Where Temple's bound loses for ¹A₁, ³A₁ and ³B₂ in CH₂⁶⁺ (isosceles triangle with apex angle 120°, R = 1 bohr)

Two electrons move in the continuum around fixed nuclei: H(1) and H(2) are each a distance R from C, at an angle of 120°, where R = 1. In atomic units Ĥ = h₁ + h₂ + 1/r₁₂, with h = −∇²/2 − 1/r_H(1) − 6/r_C − 1/r_H(2). Energies omit the nuclear repulsion, 2·6/1 + 1/1.732 ≈ 12.577. The point group is C2v, with H(1) at (0, 0.87, −0.38), C at (0, 0, 0.13) and H(2) at (0, −0.87, −0.38). In each of the sectors ¹A₁ (totally symmetric), ³A₁ and ³B₂ (transforming like y), the levels are E₀ ≤ E₁ ≤ …, with each multiplet counted once. How is a trial function's residual spread over kinetic energy, and what does weighting it gain?

Bounds are rounded outwards (lower ones and ρ down, upper ones up), and gaps and percentages come from the printed numbers. Gaps, w and w·m are rounded up, and shares of ‖r‖² down.

Certified lower bounds on the levels of h include −20.004 (1a₁), −6.790 (2a₁), −6.770 (1b₂), −5.999 (3a₁), −3.704 (2b₂), −3.635 (4a₁) and −3.195 (3b₂). Their sums bound the levels of Ĥ, as the repulsion is positive. Bazley's projection, 1/r₁₂ ≥ (Q r₁₂ Q)⁻¹ with Q spanned by the pairs of 45 orbitals, restores part of it:

sector | some low configurations without repulsion | Bazley's E₀ ≥ | Bazley's E₁ ≥
¹A₁ | (1a₁)² −40.008, 1a₁ 2a₁ −26.794, 1a₁ 3a₁ −26.003 | −36.655 | −25.413
³A₁ | 1a₁ 2a₁ −26.794, 1a₁ 3a₁ −26.003, 1a₁ 4a₁ −23.639 | −25.586 | −24.757
³B₂ | 1a₁ 1b₂ −26.774, 1a₁ 2b₂ −23.708, 1a₁ 3b₂ −23.199 | −25.477 | −22.869

For a normalized ψ of K symmetrized correlated Gaussians, λ = ⟨Ĥ⟩ is an upper bound and r = (Ĥ − λ)ψ is the residual. If λ < ρ ≤ E₁, then (Ĥ − E₀)(Ĥ − ρ) ≥ 0, which gives Temple's E₀ ≥ λ − ‖r‖²/(ρ − λ). Even with half its kinetic energy, h is certified to stay above −40. So with T the electrons' kinetic energy and any s > 0, Ĥ + c ≥ (T + s)/2 for c = 80 + s/2. Dividing the product by Ĥ + c discounts the residual's short wavelengths, and gives the weighted bound E₀ ≥ λ − μ(ρ + c)/(ρ − λ) for a certified μ ≥ 2⟨r|(T + s)⁻¹|r⟩. Both norms are rounded up far enough to cover the rounding of λ.

Both norms come from m(t) = ⟨r|exp(−tT)|r⟩, in which kinetic energies above about 1/t are damped: ‖r‖² = m(0), and μ must be at least 2∫exp(−st)m(t)dt over t > 0. That integrand is convex, so trapezoids overestimate it, and any μ ≥ Σ w·m will do. The weight w is exp(−st) times the lengths of the intervals beside t, with 2/s for the unbounded one. Each sector's first table has m for several bases, and that sum for the largest, all rounded up. Its second compares some smaller bases' gaps with their error, estimated by the height δ of their λ above the best one.

¹A₁ has ρ = −25.413, s = 20 and c = 90:

t | m, K = 8 | m, K = 32 | m, K = 128 | w | w·m
0 | 146 | 27.2 | 6.08 | 5.00×10⁻⁸ | 3.04×10⁻⁷
5×10⁻⁸ | not computed | not computed | 0.799 | 2.00×10⁻⁷ | 1.60×10⁻⁷
2×10⁻⁷ | not computed | not computed | 0.106 | 9.50×10⁻⁷ | 1.01×10⁻⁷
1×10⁻⁶ | not computed | 4.38 | 0.0142 | 4.80×10⁻⁶ | 6.82×10⁻⁸
5×10⁻⁶ | not computed | 1.10 | 0.00416 | 1.90×10⁻⁵ | 7.91×10⁻⁸
2×10⁻⁵ | 37.1 | 0.405 | 0.00169 | 9.50×10⁻⁵ | 1.61×10⁻⁷
0.0001 | 12.2 | 0.121 | 0.000547 | 0.000480 | 2.63×10⁻⁷
0.0005 | 4.31 | 0.0267 | 0.000180 | 0.00189 | 3.41×10⁻⁷
0.002 | 1.46 | 0.00699 | 5.37×10⁻⁵ | 0.00913 | 4.91×10⁻⁷
0.01 | 0.221 | 0.00131 | 7.35×10⁻⁶ | 0.0393 | 2.89×10⁻⁷
0.05 | 0.0184 | 0.000169 | 7.40×10⁻⁷ | 0.0516 | 3.82×10⁻⁸

The sum is at most 2.30×10⁻⁶. With μ = 2.30×10⁻⁶ and λ = −36.4116403 the gap is 2.30×10⁻⁶·64.587/10.9986403 ≤ 0.0000136, against Temple's 6.08/10.9986403 ≤ 0.553. So E₀ ∈ [−36.4116539, −36.4116403].

K | λ | δ | ‖r‖² | μ | Temple gap/δ | weighted gap/δ
2 | −35.653 | 0.759 | 632 | 1.63 | 81 | 14
4 | −36.225 | 0.187 | 434 | 0.432 | 215 | 14
8 | −36.394 | 0.0176 | 146 | 0.0435 | 755 | 15
16 | −36.4098 | 0.00184 | 66.6 | 0.00395 | 3291 | 13
32 | −36.41151 | 0.000130 | 27.2 | 0.000341 | 19024 | 15

³A₁ has ρ = −24.757, s = 20 and c = 90:

t | m, K = 16 | m, K = 64 | m, K = 256 | w | w·m
0 | 91.0 | 14.9 | 5.20 | 2.00×10⁻⁷ | 1.04×10⁻⁶
2×10⁻⁷ | not computed | not computed | 0.347 | 1.00×10⁻⁶ | 3.47×10⁻⁷
1×10⁻⁶ | not computed | 2.55 | 0.0689 | 4.80×10⁻⁶ | 3.31×10⁻⁷
5×10⁻⁶ | not computed | 0.899 | 0.0219 | 1.90×10⁻⁵ | 4.17×10⁻⁷
2×10⁻⁵ | 24.3 | 0.292 | 0.00826 | 9.50×10⁻⁵ | 7.85×10⁻⁷
0.0001 | 7.45 | 0.0851 | 0.00247 | 0.000480 | 1.19×10⁻⁶
0.0005 | 2.30 | 0.0229 | 0.000737 | 0.00189 | 1.40×10⁻⁶
0.002 | 0.812 | 0.00704 | 0.000264 | 0.00913 | 2.42×10⁻⁶
0.01 | 0.188 | 0.00157 | 6.62×10⁻⁵ | 0.0393 | 2.61×10⁻⁶
0.05 | 0.0258 | 0.000207 | 8.63×10⁻⁶ | 0.0516 | 4.46×10⁻⁷

The sum is at most 1.10×10⁻⁵. With μ = 1.10×10⁻⁵ and λ = −25.574694 the gap is 1.10×10⁻⁵·65.243/0.817694 ≤ 0.000878, against Temple's 5.20/0.817694 ≤ 6.36. So E₀ ∈ [−25.575572, −25.574694].

K | λ | δ | ‖r‖² | μ | Temple gap/δ | weighted gap/δ
2 | −24.878 | 0.697 | 400 | 1.19 | 4743 | 921
4 | −25.344 | 0.231 | 187 | 0.165 | 1379 | 79
8 | −25.493 | 0.0817 | 182 | 0.128 | 3027 | 139
16 | −25.559 | 0.0157 | 91.0 | 0.0283 | 7227 | 147

³B₂ has ρ = −22.869, s = 20 and c = 90:

t | m, K = 8 | m, K = 32 | m, K = 128 | w | w·m
0 | 129 | 30.0 | 5.42 | 2.00×10⁻⁷ | 1.09×10⁻⁶
2×10⁻⁷ | not computed | not computed | 0.570 | 1.00×10⁻⁶ | 5.70×10⁻⁷
1×10⁻⁶ | not computed | not computed | 0.122 | 4.80×10⁻⁶ | 5.86×10⁻⁷
5×10⁻⁶ | not computed | 3.91 | 0.0305 | 1.90×10⁻⁵ | 5.80×10⁻⁷
2×10⁻⁵ | 56.3 | 1.24 | 0.0113 | 9.50×10⁻⁵ | 1.08×10⁻⁶
0.0001 | 19.2 | 0.460 | 0.00399 | 0.000480 | 1.92×10⁻⁶
0.0005 | 5.68 | 0.135 | 0.00139 | 0.00189 | 2.63×10⁻⁶
0.002 | 2.31 | 0.0421 | 0.000504 | 0.00913 | 4.61×10⁻⁶
0.01 | 0.540 | 0.00913 | 0.000117 | 0.0393 | 4.60×10⁻⁶
0.05 | 0.0723 | 0.00160 | 1.27×10⁻⁵ | 0.0516 | 6.56×10⁻⁷

The sum is at most 1.84×10⁻⁵. With μ = 1.84×10⁻⁵ and λ = −25.464127 the gap is 1.84×10⁻⁵·67.131/2.595127 ≤ 0.000476, against Temple's 5.42/2.595127 ≤ 2.09. So E₀ ∈ [−25.464603, −25.464127].

K | λ | δ | ‖r‖² | μ | Temple gap/δ | weighted gap/δ
2 | −24.742 | 0.722 | 366 | 1.26 | 271 | 63
4 | −25.262 | 0.202 | 262 | 0.346 | 542 | 48
8 | −25.421 | 0.0431 | 129 | 0.0741 | 1173 | 45

At most 2.72 m(t) of ‖r‖² can lie at kinetic energies T < 1/t, so the rest lies higher. That share is shown for the largest basis, using a lower bound on its ‖r‖². The table also gives the factors by which the error and the two norms fall as K grows, and the enclosure's width relative to the ionization energy (the ion's ground energy, from a separate trial function, less this level's upper bound: −20.002 + 36.411 = 16.409 for ¹A₁, −20.002 + 25.574 = 5.572 for ³A₁, −20.002 + 25.464 = 5.462 for ³B₂).

sector | share of ‖r‖² | K | δ falls by | μ by | ‖r‖² by | width | seconds for the largest basis
¹A₁ | 1 − 2.72·0.106/6.06 ≥ 95% at T > 5000000 | 8 → 32 | 135 | 128 | 5.4 | 0.000083% | 13
³A₁ | 1 − 2.72·0.347/5.19 ≥ 81% at T > 5000000 | 4 → 16 | 15 | 5.8 | 2.1 | 0.016% | 45
³B₂ | 1 − 2.72·0.570/5.41 ≥ 71% at T > 5000000 | 2 → 8 | 17 | 17 | 2.8 | 0.0087% | 13